One electron on the bare nuclei of C₃H₄S (SMILES CC#CS)

The 8 nuclei of C₃H₄S are fixed by this idealized Z-matrix, in bohr and degrees:
C1
C2 C1 2.75
C3 C2 2.25 C1 180
S4 C3 3.2 C2 180
H5 C1 2.05 C2 111
H6 C1 2.05 C2 111 H5 120
H7 C1 2.05 C2 111 H5 −120
H8 S4 2.55 C3 98 H5 120
One nonrelativistic electron in ℝ³ has H = −½Δ − Σ Zᵢ/rᵢ in atomic units. We enclose the deepest levels of this ion, C₃H₄S³⁷⁺.

Bounds are rounded outwards (lower ones down, upper ones up). Percentages come from the printed numbers.

Near a nucleus Z, the other 7 attract by Φ + U₁ + U₂ + …, where the multipole Uₗ has the angular mean square (Mₗrˡ)²/(2l+1), so M₁ is the field. Its 1s level should be near e = −Z²/2 − Φ. Distances are shown rounded, but all sums use them unrounded.
S4: Φ = 6/8.2 + 6/5.45 + 6/3.2 + 3×1/9.14 + 1/2.55 ≈ 4.428, so e ≈ −132.428. The fields, 0.59 from C3, 0.20 from C2, 0.15 from H8, 0.089 from C1 and 3 more, combine to M₁ = 0.904; M₂ = 0.213 and M₃ = 0.074.

Cutting space into disjoint balls and their exterior, with Neumann conditions, lowers every level. For a nucleus alone in a ball of radius d, the slopes of hydrogen's regular s and p solutions at Zd give floors, in units of Z²: S (d = 1) has its first two levels above −0.501×256 and −0.126×256; C (d = 0.7) has no level under −0.522×36; H (d = 0.6) has no level under −2.557. In S4's ball the others attract by at most Σ Z/(distance − 1) ≈ 6/7.2 + 6/4.45 + 6/2.2 + 3×1/8.14 + 1/1.55, which rounds up to 6.0. The exterior's potential is harmonic, so it is lowest on some ball's surface. For each ball, here are that attraction, the floors under its first two levels, and the floor under the potential on its surface.
ball | others | first | second | surface
C1 | 8.8 | −27.6 | – | −17.4
C2 | 11.3 | −30.1 | – | −19.9
C3 | 12.6 | −31.4 | – | −21.2
S4 | 6.0 | −134.3 | −38.3 | −22.0
H8 (the worst H) | 11.9 | −14.5 | – | −13.6
So at most one level lies under ρ = −38.3, set by S4's second level, and the ground energy is at least −134.3, against −722 for the united atom. The balls tried give no ρ a full hartree above the 1s levels of C, so those aren't enclosed.

With that count, Temple's lower bound lies about σ²/(−38.3 − e) under the energy of a trial function with variance σ². A plain 1s has σ² ≈ M₁²/Z² + 9M₂²/2Z⁴ + 45M₃²/Z⁶. The factor 1 + Σ Uₗ(1/(lZ²) + r/((l+1)Z)), over l ≤ L, cancels those multipoles and gains about 9M₁²/4Z⁴ + 15M₂²/2Z⁶ + 525M₃²/8Z⁸.
S4: σ² ≈ 0.904²/256 + 0.213²/14564 + 0.074²/372827 ≈ 0.0032, and with every remainder bounded it is at most 0.0032, costing 0.0032/94.1 = 3.4×10⁻⁵. Polarizing gains 2.8×10⁻⁵ + 2.0×10⁻⁸ + 8.4×10⁻¹¹, and leaves σ² ≤ 3.3×10⁻⁶, 2.2×10⁻⁸, 5.8×10⁻⁹ for L = 1, 2, 3.

Temple's and Ritz's bounds take 80 ms of interval arithmetic. The table has the level's enclosure without polarization, its widths before rounding as L grows, and the best enclosure.
level | near | L=0 | widths at L=1, 2, 3 | best | width/Φ
1 | S4 | [−132.428140, −132.428105] | 4×10⁻⁸, 2×10⁻¹⁰, 7×10⁻¹¹ | [−132.428133101, −132.428133100] | 2×10⁻⁸%

To more digits S4's e is in [−132.4281051, −132.4281050], so level 1 lies between 2.80×10⁻⁵ and 2.82×10⁻⁵ below it. The balls' −134.3 was 1.4% too low.